Bounds on the magnetization curve of the spin-1 Heisenberg antiferromagnet on a bond-depleted diamond lattice, J = (1, 1, 1)

Spins 1 sit on an infinite diamond lattice with 1/8 of its bonds removed. Its 3D cell has eight sites (A1 to A4, B1 to B4), and A4(0,0,−1) is A4 shifted by (0,0,−1) cells. Each cell's 14 bonds form three symmetry classes:
class 1, J₁ = 1: A1–B2, A2–B1, A3–B3, A4–B4 (making dimers)
class 2, J₂ = 1: A1–A3, A2–A4(0,0,−1) (making dimers)
class 3, J₃ = 1: A1–B1, A1–B1(−1,0,0), A2–B2(0,1,0), A2–B2(1,1,0), A3–B4(0,−1,0), A3–B4(−1,−1,0), A4–B3, A4–B3(1,0,0) (making chains)
H = Σ J Sᵢ·Sⱼ − h Σ Sᶻᵢ counts each bond once, with ħ = 1. Bound the ground-state energy per site e at every h ≥ 0, and the field h* at which all spins become polarized.

Decimal bounds and ranges are rounded outwards (lower ends down, upper ends up). Gaps come from the rounded bounds.

Let c₁, c₂, c₃ be the mean of ⟨S·S⟩ over each class, and m that of ⟨Sᶻ⟩, which by site letter is m = (1/2)m(A) + (1/2)m(B). Then e = (1/2)c₁ + (1/4)c₂ + c₃ − hm. A piece with total spin T has Tᶻ ≤ T, so any rising line under its levels, plotted against T, is an operator inequality in Tᶻ. Averaged over the piece's symmetry copies, it holds for these means in any state. S₁, S₂, … are a piece's spins as listed, and a sum of spins shares its letter with its quantum number.

The bond A1–B2 has levels −2, −1, 1 at T = 0, 1, 2, so c₁ ≥ max[−2, m(A) + m(B) − 2, 2m(A) + 2m(B) − 3].
The bond A1–A3 likewise gives c₂ ≥ max[−2, 2m(A) − 2, 4m(A) − 3].
The bond A1–B1 likewise gives c₃ ≥ max[−2, m(A) + m(B) − 2, 2m(A) + 2m(B) − 3].
(a) On the three-arm star {A1, B1, B2, B1(−1,0,0)}, K = S₂+S₃+S₄ and T = S₁+K give S₁·K = (1/2)T(T+1) − (1/2)K(K+1) − 1. Its lowest level for each T is −2, −3, −4, −1, 3 at T = 0, 1, 2, 3, 4, and Tᶻ averages to m(A) + 3m(B). So
  c₁ + 2c₃ ≥ max[−4, 3m(A) + 9m(B) − 10, 4m(A) + 12m(B) − 13].
(b) On the four-arm star {A1, A3, B1, B2, B1(−1,0,0)}, K = S₂+S₃+S₄+S₅ and T = S₁+K give S₁·K = (1/2)T(T+1) − (1/2)K(K+1) − 1. Its lowest level for each T is −2, −3, −4, −5, −1, 4 at T = 0, 1, 2, 3, 4, 5, and Tᶻ averages to 2m(A) + 3m(B). So
  c₁ + c₂ + 2c₃ ≥ max[−5, 8m(A) + 12m(B) − 17, 10m(A) + 15m(B) − 21].
(c) On the two-arm star {A1, B1, B1(−1,0,0)}, K = S₂+S₃ and T = S₁+K give S₁·K = (1/2)T(T+1) − (1/2)K(K+1) − 1. Its lowest level for each T is −2, −3, −1, 2 at T = 0, 1, 2, 3, and Tᶻ averages to m(A) + 2m(B). So
  2c₃ ≥ max[−3, 2m(A) + 4m(B) − 5, 3m(A) + 6m(B) − 7].

Minimizing e under these, with c₁ ≤ 1, c₂ ≤ 1, c₃ ≤ 1, |m(A)| ≤ 1 and |m(B)| ≤ 1, gives a broken line:
h | optimal c₁, c₂, c₃ | optimal m(A), m(B) | e ≥
0 to 3/2 | −4/3, −1, −4/3 | 1/2, 1/6 | −9/4 − (1/3)h
3/2 to 4 | −6/5, −7/5, −6/5 | 3/10, 1/2 | −43/20 − (2/5)h
4 to 6 | −1, −1, −1 | 1/2, 1/2 | −7/4 − (1/2)h
6 to 22/3 | −1/2, −1, −1/2 | 1/2, 3/4 | −1 − (5/8)h
above 22/3 | 1, 1, 1 | 1, 1 | 7/4 − h
As e is concave in h, and its slope is at least −1, only the corners need proof, each by a positive combination of the inequalities:
  h = 0: e = (1/4)(c₁ + 2c₃) + (1/4)(c₁ + c₂ + 2c₃) ≥ −1 − 5/4 = −9/4
  h = 3/2: e = (1/4)(c₁ − m(A) − m(B)) + (1/2)(c₃ − m(A) − m(B)) + (1/4)(c₁ + c₂ + 2c₃) ≥ −1/2 − 1 − 5/4 = −11/4
  h = 4: e = (1/2)(c₁ − m(A) − m(B)) + (1/4)(c₂ − 2m(A)) + (1/2)(c₃ − m(A) − m(B)) + (1/2)(c₃ − m(A) − 2m(B)) ≥ −1 − 1/2 − 1 − 5/4 = −15/4
  h = 6: e = (1/2)(c₁ − 2m(A) − 2m(B)) + (1/4)(c₂ − 2m(A)) + (1/2)(c₃ − 2m(A) − 2m(B)) + (1/2)(c₃ − m(A) − 2m(B)) ≥ −3/2 − 1/2 − 3/2 − 5/4 = −19/4
  h = 22/3: e = (1/2)(c₁ − 2m(A) − 2m(B)) + (1/4)(c₂ − 4m(A)) + (1/3)(c₃ − 2m(A) − 2m(B)) + (1/3)(2c₃ − 3m(A) − 6m(B)) ≥ −3/2 − 3/4 − 1 − 7/3 = −67/12

Trial states give upper bounds. In the cone state the spins have azimuth 0° at A1, 0° at A2, 180° at A3, 180° at A4, 180° at B1, 180° at B2, 0° at B3, 0° at B4 in every cell, and one polar angle θ. So e ≤ −(7/4) sin²θ + (7/4) cos²θ − h cos θ, which is least at cos θ = (1/7)h, up to 1.
State 1 has A1, A2, B3 and B4 down and the rest up: c₁ = −1, c₂ = −1, c₃ = −1 and m = 0, so e ≤ −7/4.
State 2 has all spins up: c₁ = 1, c₂ = 1, c₃ = 1 and m = 1, so e ≤ 7/4 − h.

The pieces are added one at a time below. Gaps are relative to 1.750, the size of the trial energy at h = 0. The last column is what the inequalities allow once e is at most the trial energy, before that is rounded.
h | e ≥ from bonds | with (a) | with (b) | with (c) | e ≤ | gap | m over its saturated value
0 | −3.500 | −2.500 | −2.250 | −2.250 | −1.750 (state 1) | 29% | ≤ 0.50
2 | −3.500 | −3.167 | −2.967 | −2.950 | −2.035 (cone) | 52% | ≤ 0.67
4 | −4.000 | −3.834 | −3.834 | −3.750 | −2.892 (cone) | 49% | 0.16 to 0.81
6 | −5.000 | −4.834 | −4.834 | −4.750 | −4.321 (cone) | 25% | 0.34 to 0.95

Above h = 22/3 the lower bound equals the polarized state's energy, so h* ≤ 22/3. The cone is lower than that state up to h = 7. Small tilts εu, with u = 4, 4, −4, −4, −3, −3, 3, 3 on A1, A2, A3, A4, B1, B2, B3, B4, do better. As Σ(uᵢ − uⱼ)² is 196, 128 and 392 by class, they change a cell's energy by ε²/2 times hΣSᵢuᵢ² − ΣJSᵢSⱼ(uᵢ − uⱼ)² = 100h − 716, which is negative for h < 179/25. So 7.160 ≤ h* ≤ 7.334.